Casimir inequalities for a spin-(½, 1, ½) Heisenberg strip with three sites, one triangle and one square per cell

Each cell n ∈ ℤ has spins aₙ, bₙ and cₙ of lengths ½, 1 and ½ (ħ = 1), and

H = Σₙ [aₙ·bₙ + bₙ·cₙ + aₙ·cₙ + aₙ·bₙ₊₁ + bₙ·cₙ₊₁ + cₙ·aₙ₊₂].

Bound the ground-state energy per cell, e, in exact rationals by adding angular momenta.

Bounds and percentage ranges are rounded outwards (lower ends down, upper ends up), but a fraction's decimal after ≈ is rounded to the nearest. The gap and percentages come from the printed bounds.

Averaged over n, let x = ⟨aₙ·bₙ + bₙ·cₙ⟩/2, y = ⟨aₙ·cₙ⟩, z = ⟨aₙ·bₙ₊₁ + bₙ·cₙ₊₁⟩/2 and u = ⟨cₙ·aₙ₊₂⟩, so that e = 2x + y + 2z + u. A block here is two groups of spins, with one coupling inside each and one between them. The pairs in a group of total length A add up to [A(A + 1) − Σs(s + 1)]/2, and groups of lengths A ≥ B have a scalar product in [−B(A + 1), AB]. A block's lowest level, averaged over its images under the lattice's symmetries, is a linear inequality on the means, and a linear program combines these.

Single bonds give x ≥ −1, y ≥ −3/4, z ≥ −1 and u ≥ −3/4, so e ≥ −2 − 3/4 − 2 − 3/4 = −11/2 = −5.5.

Blocks of three spins:
- With a₁ + c₁ of length 0 or 1, b₁·(a₁ + c₁) + 2 a₁·c₁ is at least 0 − 3/2 = −3/2 or −2 + 1/2 = −3/2, so x + y ≥ −3/4 (the last optimum had −7/4).
- a₁·(b₁ + b₂) ≥ −½×(2 + 1), so x + z ≥ −3/2 (was −2).
- c₂·(b₁ + a₄) ≥ −½×(3/2 + 1), so z + u ≥ −5/4 (was −7/4).
Then e = (x + y) + (x + z) + (z + u) ≥ −3/4 − 3/2 − 5/4 = −7/2 = −3.5. An optimal point is x = −1/2, y = −1/4, z = −1, u = −1/4. Such blocks of four, five or six gain nothing in x, y, z and u alone.

Bring in the uncoupled p = ⟨bₙ·aₙ₊₁ + cₙ·bₙ₊₁⟩/2 and q = ⟨bₙ·bₙ₊₁⟩, which must cancel in the end:
- With b₁ + c₁ + b₂ of length ½, 3/2 or 5/2, 5 a₁·(b₁ + c₁ + b₂) + b₁·c₁ + b₁·b₂ + c₁·b₂ is at least −15/4 − 2 = −23/4, −25/4 − 1/2 = −27/4 or −35/4 + 2 = −27/4, so 6x + 5y + 5z + p + q ≥ −27/4.
- c₂·(b₁ + b₂ + a₄) ≥ −½×(5/2 + 1), so x + z + u ≥ −7/4.
- With b₁ + c₁ of length ½ or 3/2, −3 b₂·(b₁ + c₁) + 2 b₁·c₁ is at least −3/2 − 2 = −7/2 or −9/2 + 1 = −7/2, so 2x − 3p − 3q ≥ −7/2.
Then e = (1/5)(6x + 5y + 5z + p + q) + (2/3)(x + z + u) + (1/15)(2x − 3p − 3q) + (1/3)(z + u) ≥ −27/20 − 7/6 − 7/30 − 5/12 = −19/6 ≈ −3.1667. An optimal point is x = −1/2, y = −7/36, z = −13/18, u = −19/36, p = 1/9, q = 13/18.

All two-group blocks of up to six among nine consecutive spins (ordered a₁, b₁, c₁, a₂, …), with 16 unknowns, give e ≥ −3.0474 from 15 inequalities, a separate certificate that is not printed. The uncoupled p and q were picked with hindsight, by trying subsets of the means in this program's certificate.

From above, take products of blocks in which two groups at full length are coupled to their least total spin. The projection theorem gives the moments, and a bond between blocks has their product. Periods of 1, 2 and 3 cells were searched.
- Single spins, repeated every cell: point a₁, c₁ up and b₁ down. Then x = −1/2, y = 1/4, z = −1/2 and u = 1/4, so e ≤ −3/2 = −1.5.
- Pairs, repeated every cell: couple b₁ with c₁ to total spin ½, pointing down, so that ⟨b₁·c₁⟩ = −1, ⟨bᶻ₁⟩ = −2/3 and ⟨cᶻ₁⟩ = 1/6; point a₁ up. Then x = (−1/3 − 1)/2 = −2/3, y = 1/12, z = (−1/3 − 1/9)/2 = −2/9 and u = 1/12, so e ≤ −29/18 ≈ −1.6111.
- Up to four spins, repeated every three cells: couple b₁ + b₂ (spin 2) with a₁ + c₂ (spin 1) to total spin 1, pointing up, so that, for example, ⟨a₁·b₁⟩ = −3/4, ⟨bᶻ₁⟩ = 3/4 and ⟨aᶻ₁⟩ = −1/4; couple a₂ + c₃ + c₄ (spin 3/2) with b₃ to total spin ½, pointing down, so that, for example, ⟨a₂·b₃⟩ = −5/6, ⟨aᶻ₂⟩ = −5/18 and ⟨bᶻ₃⟩ = 1/3; point a₃ down. Then x = (−2×3/4 − 2×5/24 − 1/6 − 5/6)/6 = −35/72, y = (2×5/72 + 5/36)/3 = 5/54, z = (−2×3/4 − 2×5/6 − 3/8 − 5/24)/6 = −5/8 and u = (5/36 + 1/16 + 25/324)/3 = 361/3888, so e ≤ −7919/3888 ≈ −2.0368.

Numerically, weighted clusters of 11 spins certify e ≥ −2.906 (0.2 s for the best cluster tried), and a matrix-product state of bond dimension 32 certifies e ≤ −2.721 (2 s). The gap between the rational bounds −3.0474 (from all two-group blocks) and −7919/3888 is 1.011, about 37% of |e| ≈ 2.721. By the numerical bounds, the rational lower bound's own error is 13 to 33% of that gap.

The matrix-product state has x = −0.552, y = 0.055, z = −0.755, u = −0.163, p = −0.053 and q = 0.590 (uncertified). Its excess over −19/6, which includes its own error, is the sum of each inequality's slack times its multiplier:

inequality | slack | multiplier | product
6x + 5y + 5z + p + q ≥ −27/4 | 0.475 | 1/5 | 0.095
x + z + u ≥ −7/4 | 0.280 | 2/3 | 0.187
2x − 3p − 3q ≥ −7/2 | 0.785 | 1/15 | 0.052
z + u ≥ −5/4 | 0.332 | 1/3 | 0.111

These products, from the rounded means, add up to 0.445.

With coupling J on the u bonds, e = 2x + y + 2z + Ju. Leaving out the uncoupled pairs, the inequalities above give:

J | optimal x, y, z, u | e ≥
0 to 2 | −1/2, −1/4, −1, −1/4 | −13/4 − (1/4)J
2 to 4 | −1/2, −1/4, −1/2, −3/4 | −9/4 − (3/4)J